Chiral XY chain with a biquadratic coupling in the potential 1.5(1 − cos x) + 0.1(1 − cos 3x)

An infinite classical chain has planar spins at angles xᵢ, and H = Σ [W(xᵢ₊₁ − xᵢ) + V(xᵢ)], with W(d) = 1 − cos(d − a) + 0.2(1 − cos 2d) and V(x) = 1.5(1 − cos x) + 0.1(1 − cos 3x). Bound the least energy per site, E₀, over all configurations and mean twists, for a = 45°, 55°, 95°, 110°, 150° and 170°.

Bounds are rounded outwards (lower ones down, upper ones up). Gaps come from the printed bounds.

Give the link from x to y the energy W(y − x) + (V(x) + V(y))/2 + u(y) − u(x). For any bounded u the last two terms telescope, so the cheapest link bounds E₀ from below. The symmetry (x, y) → (−y, −x) allows an odd u, so take u = Σ bₘ sin mx, with m = 1 to n. A linear program chooses the bₘ, and interval arithmetic on a refined grid, with a bound on the curvature between its points, proves each minimum. By periodicity only |y − x − a| ≤ π matters.

For a = 45°, the trial state, from a search of periodic ones, has every x = 0°. It gives E₀ ≤ 0.29290. With u = 0 a cheapest link runs from about −9° to 9°, and changes sin x by 0.31, which a chain cannot do on average. Percentages are relative to the upper bound.

n | bₘ | lower bound | gap
0 | – | 0.176 | 40%
1 | 0.7 | 0.29288 | 0.0068%

For a = 55°, the trial state has every x = 0°. It gives E₀ ≤ 0.42643. With u = 0 a cheapest link runs from about −12° to 12°, and changes sin x by 0.42.

n | bₘ | lower bound | gap
0 | – | 0.260 | 39%
1 | 0.8 | 0.42633 | 0.023%

For a = 95°, the trial state has every x = 0°. It gives E₀ ≤ 1.08716, while states with mean steps of 51.4° and 60° lie 18% and 21% higher (such comparisons use unrounded energies, and omit rivals with periods over 7 sites, which can lie closer or slightly lower). With u = 0 a cheapest link runs from about −21° to 21°, and changes sin x by 0.72.

n | bₘ | lower bound | gap
0 | – | 0.731 | 33%
1 | 0.7 | 1.0536 | 3.1%
2 | 0.71, 0.14 | 1.08714 | 0.0018%

For a = 110°, the trial state has every x = 0°. It gives E₀ ≤ 1.34203, while states with mean steps of 51.4° and 60° lie 6.7% and 7.8% higher. With u = 0 a cheapest link runs from about −25° to 25°, and changes sin x by 0.85.

n | bₘ | lower bound | gap
0 | – | 0.949 | 29%
1 | 0.48 | 1.2478 | 7.0%
2 | 0.45, 0.24 | 1.34197 | 0.0045%

For a = 150°, the trial state takes x = 0°, 137.9°, 322.7°, 463.8°, 650.2°, 789.8°, 976.2°, 1117.3°, 1302.1° and repeats 1440° further on, a mean step of 160°. It gives E₀ ≤ 1.55654, while states with mean steps of 154.3° and 144° lie 0.33% and 2.4% higher. With u = 0 a cheapest link runs from about −99° to 39°, and changes sin x by 1.6. A step is skipped if the linear program's unrounded optimum gains under 0.1% on the step before.

n | bₘ | lower bound | gap
0 | – | 1.335 | 14%
1 | 0.113 | 1.5050 | 3.3%
2 | – | gains under 0.1% | –
3 | 0.114, 0.033, 0.027 | 1.5241 | 2.1%
5 | not listed | 1.54833 | 0.53%
8 | not listed | 1.55614 | 0.026%

For a = 170°, the trial state takes x = 113.2°, 314.8° and repeats 360° further on, a mean step of 180°. It gives E₀ ≤ 1.49440, while states with mean steps of 154.3° and 144° lie 6.7% and 9.7% higher. With u = 0 a cheapest link runs from about −109° to 43°, and changes sin x by 1.6.

n | bₘ | lower bound | gap
0 | – | 1.4222 | 4.8%
1 | 0.039 | 1.4827 | 0.78%
2 | – | gains under 0.1% | –
3 | 0.015, 0.099, 0.033 | 1.48822 | 0.41%
5 | not listed | 1.49423 | 0.011%

The lower bounds took 4 s.